Raising a lower bound a few operators at a time: 6 electrons in 4 orbitals of diazomethane with its N2–N3 bond stretched to 1.95 Å, with one electron removed

Diazomethane (CH₂N₂, SMILES C=[N+]=[N-], with its heavy atoms numbered from the left), with its N2–N3 bond stretched from 1.13 to 1.95 Å. It lies in the yz plane. We keep 6 electrons in 4 localized RHF/6-31G orbitals, and freeze the other 16. Filled in the mean field: 1 = σ(N2–N3), 2 = px(N3), 3 = πy(N2–N3). Empty: 4 = πy*(N2–N3).

Let a_p and b_p remove an up and a down electron from orbital p, and E_pq = a_p†a_q + b_p†b_q. Then H = Σ h_pq E_pq + ½ Σ (pq|rs) (E_pq E_rs − δ_qr E_ps) is defined by these rounded integrals, with h_pq = h_qp and (pq|rs) = (qp|rs) = (rs|pq). Any others are set to zero. That can drop small repulsion integrals, apart from their mean field, which we add to h. With that and the rounding, this H is only a model of the active space. Energies are in millihartree.
h11 = −3064, h22 = −2538, h33 = −2481, h44 = −2515, h34 = 21
(11|11) = 695, (11|22) = 341, (11|33) = 511, (11|44) = 424, (22|22) = 699, (22|33) = 345, (22|44) = 526, (33|33) = 473, (33|44) = 424, (44|44) = 535
(12|12) = 6, (13|13) = 67, (14|14) = 28, (23|23) = 9, (24|24) = 26, (34|34) = 166
(11|34) = 118, (22|34) = −158, (33|34) = 82, (44|34) = −74
(13|14) = 38, (23|24) = −15

Here we take one electron away, and keep the same orbitals and geometry.

E₀ is the lowest energy of this finite-basis H for N↑ = 3 up and N↓ = 2 down electrons. Write u_p = a_p†a_p and d_p = b_p†b_p for the occupations. ⟨H⟩ is linear in the moments, the expectation values of normal-ordered products, which make up the reduced density matrices (RDMs). As H is real, we can take the state to be real, so that a product and its adjoint have the same moment. Minimizing ⟨H⟩ over all values of the moments that meet a chosen set of necessary conditions is a semidefinite program, and gives a lower bound (the variational 2-RDM method, or bootstrap).

The N-representability conditions that we impose are:
- Sum rules: ⟨(N↑ − 3)X⟩ = ⟨(N↓ − 2)X⟩ = 0, where X is 1, a_p†a_q or b_p†b_q.
- Box bounds: a product of occupations has a moment between 0 and 1, and any other moment is within ±0.5.
- ⟨A†A⟩ ≥ 0 for each single operator A that is a product of one or two creators or annihilators.
- The square O†O has ⟨O†O⟩ ≥ 0 for every real combination O of the operators in a chosen basis, so that their moment matrix ⟨A†B⟩ is positive semidefinite. It has a block for each way of changing N↑ and N↓: a†a (with b†b and 1), a†b, b†a, aa, ba, bb, a†a†, a†b†, b†b†, a, b, a† and b†. Complete blocks give the P (pair), Q (hole pair) and G (particle–hole) conditions.

This H is small enough to diagonalize, so we do that first. To make a trial state, we take the main kets of the exact lowest state, and optimize and round their amplitudes. This trial state, which we don't normalize, gives an upper bound. In its kets, pq creates the singlet pair a_p†b_q† + a_q†b_p†, pp creates a_p†b_p†, and a lone p creates a_p†.
ψ = 10|11 33 2⟩ − 7|11 34 2⟩ − 6|11 44 2⟩ − 5|11 24 3⟩
Its energy is U ≈ −9434.150. The orbitals hold 2.00, 1.00, 1.30 and 0.70 electrons. By the gap we mean U minus the lower bound, and by a gain or loss a rise or fall of the lower bound. We also solve with complete blocks beforehand, and use that bound and E₀ to judge our progress and decide when to stop.

We start with the operators that come nearest to annihilating ψ, those whose ⟨A†A⟩ in ψ is under 0.5 times its average over all states with this number and spin:
Block a†a: a1†a2, a1†a3, a1†a4, a2†a1, a2†a3, a2†a4, b1†b2, b1†b3, b1†b4, d2, b3†b2, b4†b2, d4
Block a†b: all but a2†b1, a2†b2, a3†b1, a3†b3, a3†b4, a4†b1 and a4†b3
Block b†a: b1†a1, b1†a2, b1†a3, b1†a4, b3†a2, b3†a3
Block aa: a4a3
Block ba: b2a1, b4a1, b2a2, b4a2, b2a3, b4a3, b2a4, b4a4
Block bb: b3b2, b4b2, b4b3
Block a†b†: all but a2†b3†, a2†b4†, a3†b2†, a3†b3†, a3†b4†, a4†b2† and a4†b4†
Block b†b†: b1†b2†, b1†b3†, b1†b4†
Block b: b2, b4
Block a†: a1†, a2†
Block b†: b1†
The bound is then −10287.

At each step we look for single operators or small groups that would rule out the current minimizer, and shortlist them, mainly by cheap estimates that use ψ. We try each candidate by solving again, and keep the one that raises the bound most per operator. Those that we show or work through are picked afterwards: the winner, and a sample that favours large gains and violations. Choices are made before rounding, and ties or very near ties are broken arbitrarily. Gains, losses and computed bounds follow from the rounded gaps, so a very small gain or loss shows as zero. Moments, matrix entries, weights and other diagnostics are each rounded from unrounded values, so they can disagree in the last digits, or show as zero when small. Numbers are computed in floating point unless they are called proved. Proved bounds are rounded outwards, and the windows between them come from the printed numbers. By the minimizer we mean the optimal moments, taken near their analytic centre if they aren't unique.

The dual solution is a certificate: it writes ⟨H⟩ as the bound plus nonnegative terms, such as weighted squares. A term's slack is its value in ψ, so the slacks add up to the gap and show where the bound, or ψ, falls short. In a tight certificate, an operator's square can therefore have a large weight only if the operator nearly annihilates ψ. A certificate's split into squares isn't unique, so squares that we quote in different places can come from different splits. In tables, O combines the new operators, and perhaps some already in the basis, so that its square has a negative average at the minimizer.

Step 1. The gap is 853. We try 33 candidates, and show 7.
Slack in each block or other part of the certificate, leaving out any that rounds to zero: box bounds 596, single operators 241, a†a 9, ba 7.
Terms with most slack, taking at most one from each block: 332(0.5 + ⟨a3†b4†b3a4⟩) has 188; 286(0.5 + ⟨u3b3†b4⟩) has 116.
The off-diagonal moments that lower the minimizer's energy most, relative to ψ, are ⟨u2a3†a4⟩ = 0.50 (−0.27 in ψ; coefficient −286 in ⟨H⟩, counting every term with this moment), ⟨a3†b4†b3a4⟩ = −0.5 (0.07 in ψ; coefficient 332 in ⟨H⟩), ⟨u1b3†b4⟩ = −0.37 (0.10 in ψ; coefficient 236 in ⟨H⟩) and ⟨a3†b3†b4a4⟩ = −0.5 (−0.28 in ψ; coefficient 332 in ⟨H⟩).
add | O | ⟨O†O⟩ | in ψ | gain
a3†a1 | a3†a1 + 0.9 b1†b4 | −0.82 | 0.40 | 96
b3†b1 | a1†a3 − 0.7 a1†a4 + 0.7 b3†b1 | −0.38 | 0.15 | 50
a2†b2 | a4†b4 − 0.5 a2†b2 | −0.16 | 0.001 | 9
a3†b3, a4†b3 | a4†b3 + a4†b4 − 0.9 a3†b3 | −3.0 | 0.01 | 453
b1a1, b3a3, b3a4 | b3a3 + 0.9 b1a1 + 0.9 b4a3 + 0.8 b3a4 | −3.0 | 0.84 | 374
a3†b4† | a1†b1† + a3†b4† | −1.0 | 0.23 | 195
a4†b4† | a4†b3† − a4†b4† | −1.2 | 0.30 | 107
We keep a3†b3 and a4†b3. To see why a3†b3 and a4†b3 go together, note that a3†b3|11 34 2⟩ = −a4†b3|11 33 2⟩. These kets have amplitudes −7 and 10 in ψ, so they cancel in a3†b3 − 0.7 a4†b3. Its square averages to 0 in ψ, against 0.23 for a3†b3 alone. The new certificate has a4†b3 in the square of a4†b3 − 0.83 a3†b3 + 0.83 a4†b4 + …, with weight 188.

Step 2. The gap is 400. We try 33 candidates, and show 13.
Slack by part: box bounds 250, single operators 122, a†a 1, a†b 24, ba 2, a†b† 1.
Terms with most slack: 332(0.5 + ⟨a3†b3†b4a4⟩) has 73; 134(0.5 + ⟨a1†b1†b3a3⟩) has 67.
(a) The minimizer has ⟨u1d1⟩ = 0 (1.00 in ψ) and ⟨a1†b1†b3a3⟩ = −0.5 (0.00 in ψ; coefficient 134 in ⟨H⟩). For A = a1†b1†, B = a3†b3† and C = a4†b4†,
⟨A†A⟩ = 1 − ⟨u1⟩ − ⟨d1⟩ + ⟨u1d1⟩ = 0.00
⟨A†B⟩ = ⟨a1†b1†b3a3⟩ = −0.5, ⟨B†B⟩ = 1 − ⟨u3⟩ − ⟨d3⟩ + ⟨u3d3⟩ = 0
⟨A†C⟩ = ⟨a1†b1†b4a4⟩ = −0.5, ⟨B†C⟩ = ⟨a3†b3†b4a4⟩ = −0.5, ⟨C†C⟩ = 1 − ⟨u4⟩ − ⟨d4⟩ + ⟨u4d4⟩ = 0
So O = A + B + C has ⟨O†O⟩ = −3.0, against 0.07 in ψ.
Adding a3†b3† and a4†b4† would constrain ⟨a3†b3†b4a4⟩, ⟨a1†b1†b3a3⟩ and ⟨a1†b1†b4a4⟩, whose box-bound terms have slack 73 + 67 + 28 = 168. They gain 267, and separately they gain 76 and 41.
(b) The minimizer has ⟨u2b3†b4⟩ = 0.5 (0.10 in ψ; coefficient −316 in ⟨H⟩), ⟨a2†b3†b2a4⟩ = 0.5 (0.23 in ψ; coefficient −30 in ⟨H⟩), ⟨a2†b4†b2a4⟩ = −0.24 (−0.05 in ψ; coefficient 52 in ⟨H⟩), ⟨u2d3⟩ = 0.42, ⟨u2d4⟩ = 0.32 and ⟨u4d2⟩ = 0.33. For O = b3a2 − 0.9 b4a2 − 0.9 b2a4,
⟨O†O⟩ = ⟨u2d3⟩ + 0.81⟨u2d4⟩ + 0.81⟨u4d2⟩ − 1.8⟨u2b3†b4⟩ − 1.8⟨a2†b3†b2a4⟩ + 1.62⟨a2†b4†b2a4⟩ = 0.42 + 0.26 + 0.27 − 0.90 − 0.90 − 0.39 = −1.24, against 0.26 in ψ.
Adding b3a2 would constrain ⟨a2†b3†b2a3⟩, ⟨u2b3†b4⟩ and ⟨a2†b3†b2a4⟩, whose box-bound terms have slack 12 + 10 + 8 = 30. It gains 33.
(c) The minimizer has ⟨a2†b3†b2a3⟩ = −0.5 (0.16 in ψ; coefficient 18 in ⟨H⟩), ⟨d2d3⟩ = 0.43 (0.00 in ψ), ⟨u3⟩ = 0.86, ⟨d3⟩ = 0.54 and ⟨u2u3⟩ = 0.58. For O = b2†b3 + 0.8 a2†a3,
⟨O†O⟩ = [⟨d3⟩ − ⟨d2d3⟩] + 0.64[⟨u3⟩ − ⟨u2u3⟩] + 1.6⟨a2†b3†b2a3⟩ = 0.11 + 0.18 − 0.80 = −0.51, against 1.0 in ψ.
Adding b2†b3 would constrain ⟨a2†b3†b2a3⟩ and ⟨a2†b3†b2a4⟩, whose box-bound terms have slack 12 + 8 = 20. It gains 11.
Gains from other candidates: a3†a4 and b4†b3 → 41; a4†a2 → 9; b3†b1 → 57; a3†b1 → 87; a3†b4 → 128; a4†b1 → 28; b2†a2 → 4; b1a1 and b3a3 → 143; a3†b3†, a3†b4† and a4†b4† → 316; a4†b4† → 41.
We keep a3†b3† and a4†b4†. Note that a3†b3†|11 44 2⟩ = a4†b4†|11 33 2⟩. These kets have amplitudes −6 and 10 in ψ, so they cancel in a3†b3† + 0.6 a4†b4†. Its square averages to 0 in ψ, against 0.17 for a3†b3† alone. The new certificate has a4†b4† in the square of a3†b3† + 0.66 a4†b4† + 0.17 a2†b2† + 0.17 a1†b1† + …, with weight 253, and its cross terms with a4†b4† supply all of the coefficient 332 of ⟨a3†b3†b4a4⟩ in ⟨H⟩.

Step 3. The gap is 133.4. We try 25 candidates, and show 8.
Terms with most slack: 76(0.5 + ⟨a1†b1†b4a3⟩) has 38; the square of a3†b2† with weight 59 has 23.
Off the diagonal, the energy is lowered most by ⟨u2b3†b4⟩ = 0.47 (0.10 in ψ; coefficient −316 in ⟨H⟩), ⟨d2a3†a4⟩ = 0.36 (0.00 in ψ; coefficient −316 in ⟨H⟩), ⟨d2b3†b4⟩ = 0.36 (0.00 in ψ; coefficient −286 in ⟨H⟩) and ⟨u2a3†a4⟩ = −0.06 (−0.27 in ψ; coefficient −286 in ⟨H⟩).
The minimizer has ⟨a1†b1†b4a3⟩ = −0.5 (0.00 in ψ; coefficient 76 in ⟨H⟩), ⟨d1⟩ = 0.20 (1.00 in ψ), ⟨u3⟩ = 0.71, ⟨u1u3⟩ = 0.65 and ⟨d1d4⟩ = 0. For O = a1†a3 + 0.9 b4†b1,
⟨O†O⟩ = [⟨u3⟩ − ⟨u1u3⟩] + 0.81[⟨d1⟩ − ⟨d1d4⟩] + 1.8⟨a1†b1†b4a3⟩ = 0.06 + 0.16 − 0.90 = −0.68, against 0.66 in ψ.
Adding b4†b1 would constrain ⟨a1†b1†b4a3⟩, whose box-bound term has slack 38. It gains 35.7.
Other candidates:
add | O | ⟨O†O⟩ | in ψ | gain
a3†a1 | b1†b4 + 0.9 a3†a1 | −0.44 | 0.32 | 23.5
u3, a3†a4, b4†b3 | a3†a4 + 0.9 u3 − 0.9 d2 + 0.8 b4†b3 | −1.1 | 0.17 | 13.7
a2†b2 | a2†b2 − 0.9 a3†b3 + 0.7 a4†b3 | −1.4 | 0.09 | 18.7
b1a1 | b1a1 + 0.9 b4a3 | −0.59 | 1.0 | 21.6
b3a2 | b4a2 − 0.8 b3a2 + 0.7 b2a4 | −0.84 | 0.20 | 28.9
b3a4 | b4a4 − 0.9 b3a4 | −0.54 | <0.001 | 6.1
a3†b4† | a1†b1† + 0.8 a3†b4† | −0.62 | 0.15 | 49.5
We keep a3†b4†, which puts a pair into πy(N2–N3) and πy*(N2–N3). The new certificate has a3†b4† in the square of a1†b1† + 0.34 a3†b3† + 0.19 a4†b4† + 0.08 a3†b4† + …, with weight 449, and its cross terms with a3†b4† supply all of the coefficient 76 of ⟨a1†b1†b4a3⟩ in ⟨H⟩.

Step 4. The gap is 83.9. We try 23 candidates, and show 10.
Terms with most slack: the square of a4†b2† with weight 39 has 19; the square of a3†b2† with weight 47 has 19.
(a) The minimizer has ⟨a2†b3†b2a3⟩ = −0.5 (0.16 in ψ; coefficient 18 in ⟨H⟩), ⟨u2d2⟩ = 0.72 (0.00 in ψ), ⟨d2⟩ = 0.86, ⟨d3⟩ = 0.68 and ⟨u3d3⟩ = 0.56. For O = a2†b2 − a3†b3,
⟨O†O⟩ = [⟨d2⟩ − ⟨u2d2⟩] + [⟨d3⟩ − ⟨u3d3⟩] + 2⟨a2†b3†b2a3⟩ = 0.14 + 0.12 − 1.00 = −0.74, against 0.67 in ψ.
Adding a2†b2 gains 20.4.
(b) The minimizer has ⟨d2d3⟩ = 0.54 (0.00 in ψ), ⟨u3⟩ = 0.72 and ⟨u2u3⟩ = 0.58. For O = a2†a3 + b2†b3,
⟨O†O⟩ = [⟨u3⟩ − ⟨u2u3⟩] + [⟨d3⟩ − ⟨d2d3⟩] + 2⟨a2†b3†b2a3⟩ = 0.14 + 0.14 − 1.00 = −0.72, against 1.1 in ψ.
Adding b2†b3 gains 12.0.
(c) The minimizer has ⟨d2a3†a4⟩ = 0.35 (0.00 in ψ; coefficient −316 in ⟨H⟩), ⟨a2†b3†b2a4⟩ = 0.5 (0.23 in ψ; coefficient −30 in ⟨H⟩), ⟨u2d3⟩ = 0.63, ⟨u3d2⟩ = 0.58 and ⟨u4d2⟩ = 0.42. For O = b2a4 − 0.9 b3a2 − 0.9 b2a3,
⟨O†O⟩ = ⟨u4d2⟩ + 0.81⟨u2d3⟩ + 0.81⟨u3d2⟩ − 1.8⟨a2†b3†b2a4⟩ − 1.8⟨d2a3†a4⟩ + 1.62⟨a2†b3†b2a3⟩ = 0.42 + 0.51 + 0.47 − 0.90 − 0.63 − 0.81 = −0.94, against 0.62 in ψ.
Adding b3a2 gains 16.6.
Gains from other candidates: a4†a2 → 3.7; b2†b4 → 1.6; b2†a2 → 6.5; b2†a2 and b3†a4 → 18.7; a2†b3† and a3†b2† → 8.8; a2†b3†, a3†b2† and a4†b2† → 31.3; a2†b3† and a4†b2† → 14.5.
We keep a2†b2, which flips the spin in px(N3). Note that a2†b2|11 24 3⟩ = a4†b3|11 33 2⟩. These kets have amplitudes −5 and 10 in ψ, so they cancel in a2†b2 + 0.5 a4†b3. Its square averages to 0 in ψ, against 0.12 for a2†b2 alone. The new certificate has a2†b2 in the square of a2†b2 + 0.73 a4†b3 − 0.44 a3†b3 − 0.36 a4†b4 + …, with weight 21, and its cross terms with a2†b2 supply all of the coefficient 18 of ⟨a2†b3†b2a3⟩ in ⟨H⟩.

Step 5. The gap is 63.5. We try 22 candidates, and show 7.
The minimizer has ⟨d2⟩ = 0.97 (0.12 in ψ), ⟨d2b3†b4⟩ = 0.37 (0.00 in ψ; coefficient −286 in ⟨H⟩), ⟨d3⟩ = 0.65, ⟨d4⟩ = 0.22, ⟨d2d3⟩ = 0.62, ⟨d2d4⟩ = 0.22 and ⟨b3†b4⟩ = −0.13. For O = b2†b3† − b2†b4†,
⟨O†O⟩ = [1 − ⟨d2⟩ − ⟨d3⟩ + ⟨d2d3⟩] + [1 − ⟨d2⟩ − ⟨d4⟩ + ⟨d2d4⟩] − 2[⟨d2b3†b4⟩ − ⟨b3†b4⟩] = 0.00 + 0.03 − 1.00 = −0.97, against 1.1 in ψ.
Adding b2†b3† and b2†b4† gains 12.4, though neither helps alone.
Other candidates:
add | O | ⟨O†O⟩ | in ψ | gain
u1, b3†b4 | d2 − b3†b4 − 0.9 u1 | −0.76 | 1.1 | 14.1
a3†a4, d1, b4†b3 | d1 + 0.8 a3†a4 + 0.6 b4†b3 | −1.0 | 0.93 | 10.7
b2†b3, b2†b4 | b2†b3 + b2†b4 | −1.0 | 1.1 | 7.6
a3†b4 | a3†b4 − 0.5 a4†b3 | −0.12 | 0.005 | 5.7
b3b1, b4b1 | b3b1 + b4b1 | −1.0 | 1.1 | 12.4
a3†b2†, a4†b2† | a3†b2† − a4†b2† | −1.0 | 0.34 | 10.6
We keep u1 and b3†b4.

Step 6. The gap is 49.4. We try 28 candidates, and show 8.
Terms with most slack: the square of d2 − 0.96 b3†b4 − 0.62 u1 − 0.22 d4 with weight 32 has 23; the square of a4†b2† with weight 16 has 8; the square of a4†b1 with weight 11 has 5.
The minimizer has ⟨d1a3†a4⟩ = −0.5 (−0.27 in ψ; coefficient 236 in ⟨H⟩), ⟨d1⟩ = 0.41 (1.00 in ψ), ⟨u3⟩ = 0.59, ⟨u4⟩ = 0.66 and ⟨u3u4⟩ = 0.25. For O = d1 + 0.8 a4†a3 + 0.7 a3†a4,
⟨O†O⟩ = ⟨d1⟩ + 0.64[⟨u3⟩ − ⟨u3u4⟩] + 0.49[⟨u4⟩ − ⟨u3u4⟩] + 3⟨d1a3†a4⟩ = 0.41 + 0.22 + 0.20 − 1.50 = −0.67, against 0.69 in ψ.
Adding a3†a4, a4†a3 and d1 gains 33.4, and separately they gain 19.4, 24.7 and 0.0.
Other candidates:
add | O | ⟨O†O⟩ | in ψ | gain
a3†a4 | u1 + a3†a4 − d2 | −0.85 | 0.74 | 19.4
a4†a3 | a4†a3 + 0.9 u1 − 0.9 d2 | −0.81 | 0.71 | 24.7
b2†b4 | b2†b4 − 0.6 a2†a3 | −0.030 | 0.061 | 0.1
d3 | d2 − b3†b4 − 0.8 u1 + 0.36 d3 | −0.035 | 0.54 | 1.0
a3†b4 | a3†b4 − 0.7 a4†b4 | −0.15 | 0.26 | 6.7
b3a2 | b4a2 + 0.5 b2a4 − 0.4 b3a2 − 0.4 b2a3 | −0.11 | 0.064 | 3.2
a3†b2†, a4†b2† | a4†b2† − 0.9 a3†b2† | −0.93 | 0.32 | 11.5
We keep a4†a3, which moves an electron from πy(N2–N3) to πy*(N2–N3). The new certificate has a4†a3 in the square of d2 − 0.72 u1 − 0.64 a4†a3 − 0.56 b3†b4 + …, with weight 45, and its cross terms with a4†a3 supply 42 of the coefficient 160 of ⟨u1a3†a4⟩ in ⟨H⟩.

Step 7. The gap is 24.69. We try 23 candidates, and show 8.
The minimizer has ⟨a2†b3†b2a3⟩ = −0.21 (0.16 in ψ; coefficient 18 in ⟨H⟩), ⟨a2†b4†b2a4⟩ = −0.247 (−0.05 in ψ; coefficient 52 in ⟨H⟩), ⟨u2d3⟩ = 0.44, ⟨u2d4⟩ = 0.26, ⟨u3d2⟩ = 0.39, ⟨u4d2⟩ = 0.37, ⟨u2b3†b4⟩ = 0.13, ⟨d2a3†a4⟩ = 0.09, ⟨a2†b4†b2a3⟩ = 0.125 and ⟨a2†b3†b2a4⟩ = 0.03. For O = b4a2 − 0.7 b2a3 + 0.7 b2a4 − 0.6 b3a2,
⟨O†O⟩ = ⟨u2d4⟩ + 0.49⟨u3d2⟩ + 0.49⟨u4d2⟩ + 0.36⟨u2d3⟩ − 1.4⟨a2†b4†b2a3⟩ + 1.4⟨a2†b4†b2a4⟩ − 1.2⟨u2b3†b4⟩ − 0.98⟨d2a3†a4⟩ + 0.84⟨a2†b3†b2a3⟩ − 0.84⟨a2†b3†b2a4⟩ = 0.791 (diagonal) − 0.967 (cross terms) = −0.176, against 0.11 in ψ.
Adding b3a2 gains 3.29.
Other candidates:
add | O | ⟨O†O⟩ | in ψ | gain
u2 | u1 − d2 − 0.7 u2 + 0.7 b3†b4 + 0.4 a4†a3 | −0.17 | 0.070 | 6.93
u3, a3†a4 | d2 − 0.9 a3†a4 − 0.9 b3†b4 − 0.8 u3 | −0.45 | 0.37 | 14.54
a3†a4 | d2 − 0.9 a3†a4 − 0.9 b3†b4 − 0.6 u1 | −0.23 | 0.73 | 8.65
a3†a4, b4†b3 | d2 − 0.8 a3†a4 − 0.8 b3†b4 − 0.6 u1 − 0.4 b4†b3 | −0.31 | 0.61 | 15.45
u4 | d2 − 0.7 a4†a3 − 0.6 b3†b4 − 0.5 u4 − 0.3 u1 | −0.027 | 0.22 | 0.51
a3†b4 | a3†b4 + 0.7 a2†b2 − 0.6 a4†b4 | −0.23 | 0.064 | 5.64
a2†b4†, a3†b2†, a4†b2† | a2†b4† + a4†b2† − 0.7 a3†b2† | −0.53 | 0.13 | 7.29
We keep a3†a4, which moves an electron from πy*(N2–N3) to πy(N2–N3).

Step 8. The gap is 16.04. We try 23 candidates, and show 9.
Terms with most slack: the square of d2 − 0.81 b3†b4 − 0.77 u1 − 0.65 a3†a4 + … with weight 42 has 9.9; the square of a2†b1 with weight 26 has 3.0.
(a) The minimizer has ⟨u1d2⟩ = 0.32 (0.12 in ψ) and ⟨u1b3†b4⟩ = −0.07 (0.10 in ψ; coefficient 236 in ⟨H⟩). For A = u1, B = d2, C = u2 and D = b3†b4,
⟨A†A⟩ = ⟨u1⟩ = 1.00
⟨A†B⟩ = ⟨u1d2⟩ = 0.322, ⟨B†B⟩ = ⟨d2⟩ = 0.32
⟨A†C⟩ = ⟨u1u2⟩ = 0.692, ⟨B†C⟩ = ⟨u2d2⟩ = 0.015, ⟨C†C⟩ = ⟨u2⟩ = 0.69
⟨A†D⟩ = ⟨u1b3†b4⟩ = −0.07, ⟨B†D⟩ = ⟨d2b3†b4⟩ = 0.14, ⟨C†D⟩ = ⟨u2b3†b4⟩ = 0.08, ⟨D†D⟩ = ⟨d4⟩ − ⟨d3d4⟩ = 0.45
So O = A − B − 0.9C + 0.6D has ⟨O†O⟩ = −0.16, against 0.088 in ψ.
Adding u2 gains 9.12.
(b) The minimizer has ⟨u3d4⟩ = 0.37 (0.02 in ψ), ⟨a2†b4†b2a4⟩ = −0.22 (−0.05 in ψ; coefficient 52 in ⟨H⟩), ⟨d4a3†a4⟩ = −0.01 (0.06 in ψ; coefficient −148 in ⟨H⟩), ⟨d2⟩ = 0.32, ⟨d4⟩ = 0.45, ⟨u2d2⟩ = 0.02, ⟨u4d4⟩ = 0.27 and ⟨a2†b4†b2a3⟩ = 0.17. For O = a3†b4 + 0.9 a2†b2 − 0.8 a4†b4,
⟨O†O⟩ = [⟨d4⟩ − ⟨u3d4⟩] + 0.81[⟨d2⟩ − ⟨u2d2⟩] + 0.64[⟨d4⟩ − ⟨u4d4⟩] − 1.8⟨a2†b4†b2a3⟩ + 1.6⟨d4a3†a4⟩ + 1.44⟨a2†b4†b2a4⟩ = 0.08 + 0.24 + 0.12 − 0.31 − 0.02 − 0.32 = −0.21, against 0.045 in ψ.
Adding a3†b4 gains 3.13.
Gains from other candidates: u2, d1 and d3 → 9.13; u2 and b4†b3 → 10.93; u3 → 5.89; u4 → 0.77; b4†b3 → 6.80; b3a2 → 2.46; a2†b4† and a4†b2† → 0.08.
We keep u2, which counts the up electrons in px(N3). Note that u2|11 33 2⟩ = u1|11 33 2⟩. So this ket of ψ is annihilated by u2 − u1. Its square averages to 0.12 in ψ, against 0.88 for u2 alone. The new certificate has u2 in the square of u1 − 0.98 d2 + 0.82 b3†b4 − 0.55 u2 + …, with weight 56, and its cross terms with u2 supply −51 of the coefficient −316 of ⟨u2b3†b4⟩ in ⟨H⟩.

Step 9. The gap is 6.92. We try 22 candidates, and show 6.
Slack by part: a†a 5.1, a†b 0.1, ba 1.0, a†b† 0.7.
Terms with most slack: the square of u1 − 0.98 d2 + 0.82 b3†b4 + 0.58 a4†a3 + … with weight 56 has 5.1.
add | O | ⟨O†O⟩ | in ψ | gain
u3, b4†b3 | b3†b4 + 0.9 a3†a4 − 0.9 d2 + 0.7 u3 + 0.6 a4†a3 + 0.6 b4†b3 | −0.12 | 0.15 | 5.78
b2†b3, b2†b4 | a2†a4 + 0.8 b2†b4 − 0.5 a2†a3 − 0.2 b2†b3 | −0.018 | 0.013 | 0.45
b4†b3 | a3†a4 − d2 + b3†b4 + 0.7 a4†a3 + 0.6 b4†b3 + 0.5 u1 | −0.039 | 0.48 | 1.81
a3†b4 | a3†b4 − 0.6 a4†b3 | −0.12 | 0 | 4.95
b3a3 | b4a4 + 0.6 b3a3 | −0.11 | 0 | 2.52
a2†b4†, a3†b2†, a4†b2† | a2†b4† − 0.8 a3†b2† + 0.6 a4†b2† | −0.065 | 0.0054 | 0.89
We keep a3†b4, which moves an electron from πy*(N2–N3) to πy(N2–N3) and flips its spin. Note that a3†b4|11 44 2⟩ = −a4†b3|11 33 2⟩. These kets have amplitudes −6 and 10 in ψ, so they cancel in a3†b4 − 0.6 a4†b3. Its square averages to 0 in ψ, against 0.17 for a3†b4 alone. The new certificate has a3†b4 in the square of a3†b4 − 0.47 a4†b3 − 0.3 a1†b1 + 0.19 a2†b2 + …, with weight 81, and its cross terms with a3†b4 supply 75 of the coefficient 332 of ⟨a3†b3†b4a4⟩ in ⟨H⟩.

Step 10. The gap is 1.969. We try 22 candidates, and show 3.
Terms with most slack: the square of u1 − 0.99 d2 + 0.63 b3†b4 + 0.6 a4†a3 + … with weight 59 has 1.6; the square of a1†b1† + 0.08 a3†b3† + 0.07 a4†b3† + 0.06 a3†b4† + … with weight 585 has 0.39.
add | O | ⟨O†O⟩ | in ψ | gain
u3, b4†b3 | d2 − 0.9 b3†b4 − 0.8 a3†a4 − 0.7 u3 − 0.5 a4†a3 − 0.4 b4†b3 | −0.051 | 0.10 | 1.614
b4†b3 | (no short one found with round coefficients and a sizeable violation) | – | – | 1.442
a2†b4†, a3†b2†, a4†b2† | a2†b4† − 0.7 a3†b2† + 0.6 a4†b2† | −0.013 | 0.0064 | 0.146
We keep b4†b3, which moves an electron from πy(N2–N3) to πy*(N2–N3). The new certificate has b4†b3 in the square of u1 − 0.99 d2 − 0.82 d4 + 0.2 b4†b3 + …, with weight 62.

With 13 operators added, the bound is −9434.677 and the gap is 0.527. We stop here, because little is left to gain in this way.

Gains from completing one block: a†a → 0.224; a†b → 0.016; b†a → 0.000; aa → 0.000; ba → 0.000; bb → 0.000; a†a† → 0.124; a†b† → 0.051; b†b† → 0.000.
Completing every block, which gives all of P, Q and G, would leave a gap of 0.303. Adding the T1 and T2 conditions as well, ⟨O†O + OO†⟩ ≥ 0 for every cubic O, would leave 0.303.

For a proof in whole numbers, we take the conditions that we chose, and leave out operators or split blocks wherever that loses little. We then search for whole numbers near their sum-of-squares certificate for 10⟨H⟩, by lattice reduction and simulated annealing. Each Gram matrix Z below is given by its lower triangle. It is positive semidefinite, since in Gaussian elimination no pivot is negative, and a zero pivot has only zeros beside it, and so Σ Z_AB ⟨A†B⟩ ≥ 0.

u1: 684
d2: −684 684
d4: −512 512 386
u2: −396 396 295 230
a4†a3: 373 −373 −281 −215 205
b3†b4: 330 −330 −249 −190 182 162
a3†a4: 331 −331 −249 −191 181 160 161
b4†b3: 128 −128 −96 −74 70 62 62 24
Pivots: 684, 0, 2.7, 0.002, 0.25, 0, 0, 0

a1†a3: 1154
a1†a4: −1120 1146
Pivots: 1154, 59

a4†b3: 1648
a4†b4: 1172 1152
a1†b1: −126 13 970
a3†b3: −1205 −908 0 927
a3†b4: −866 −743 175 576 668
a2†b2: 150 −260 −60 −90 150 478
Pivots: 1648, 319, 927, 32, 2.6, 0.06

a2†b3: 2284
a2†b4: 1908 1714
a4†b2: −54 −55 9
Pivots: 2284, 120, 6.9

a1†b1†: 5748
a3†b3†: 670 2043
a2†b2†: 60 90 1106
a3†b4†: 380 804 −150 644
a4†b3†: 380 491 −204 522 455
a4†b4†: 280 550 205 −77 −160 419
Pivots: 5748, 1965, 1102, 294, 3.4, 0.08

a3†b1†: 3820
a4†b1†: 2056 1131
a1†b3†: 670 254 614
a1†b4†: 555 293 130 118
Pivots: 3820, 24, 31, 34

b1†b3†: 2408
b1†b4†: 1772 1312
Pivots: 2408, 8.0

Single squares, with |O|² = O†O: 3506|a2†a4†|² + 1378|a1†a4†|² + 446|a1†b2†|²
Sum rules: (N↑ − 3)(−18488 + 3188 u1 + 954 u2 + 2406 u3 − 2048 a3†a4 + 540 u4 + 3109 d1 + 5269 d2 + 5433 d3 + 1184 b3†b4 + 6083 d4) + (N↓ − 2)(−6853 − 937 u1 + 301 u2 − 1819 u3 − 1752 a3†a4 + 1011 d1 + 2339 d2 + 1021 d3 − 1944 b3†b4 + 1637 d4)
Subtract the averages of all these from 10⟨H⟩. For example, these coefficients of 10⟨H⟩ split as follows:
⟨u1a3†a4⟩: 1600 = 3648 (a†a) − 2048 (sum rules)
⟨u1b3†b4⟩: 2360 = 916 (a†a) + 260 (a†b†) + 1184 (sum rules)
⟨u2a3†a4⟩: −2860 = −812 (a†a) − 2048 (sum rules)
⟨u2b3†b4⟩: −3160 = −528 (a†a) − 3816 (a†b) + 1184 (sum rules)
⟨d1a3†a4⟩: 2360 = 4112 (a†b†) − 1752 (sum rules)
⟨d3a3†a4⟩: 1640 = 2410 (a†b) + 982 (a†b†) − 1752 (sum rules)
⟨a3†b3†b4a4⟩: 3320 = 488 (a†a) + 1732 (a†b) + 1100 (a†b†)
⟨u4b3†b4⟩: −1480 = −2344 (a†b) − 320 (a†b†) + 1184 (sum rules)
The remainder is −94318 − 30⟨u1⟩ + 108⟨d3d4⟩, which by the box bounds is at least −94348.
So E₀ ≥ −94348/10. The computed bound was −9434.677, so this shorter proof gives up 0.123.

With the trial state, we have proved −9434.800 ≤ E₀ ≤ −9434.149, a window of 0.651. Our earlier diagonalization gave E₀ ≈ −9434.452, so the lower bound is off by 0.348 and the upper by 0.303.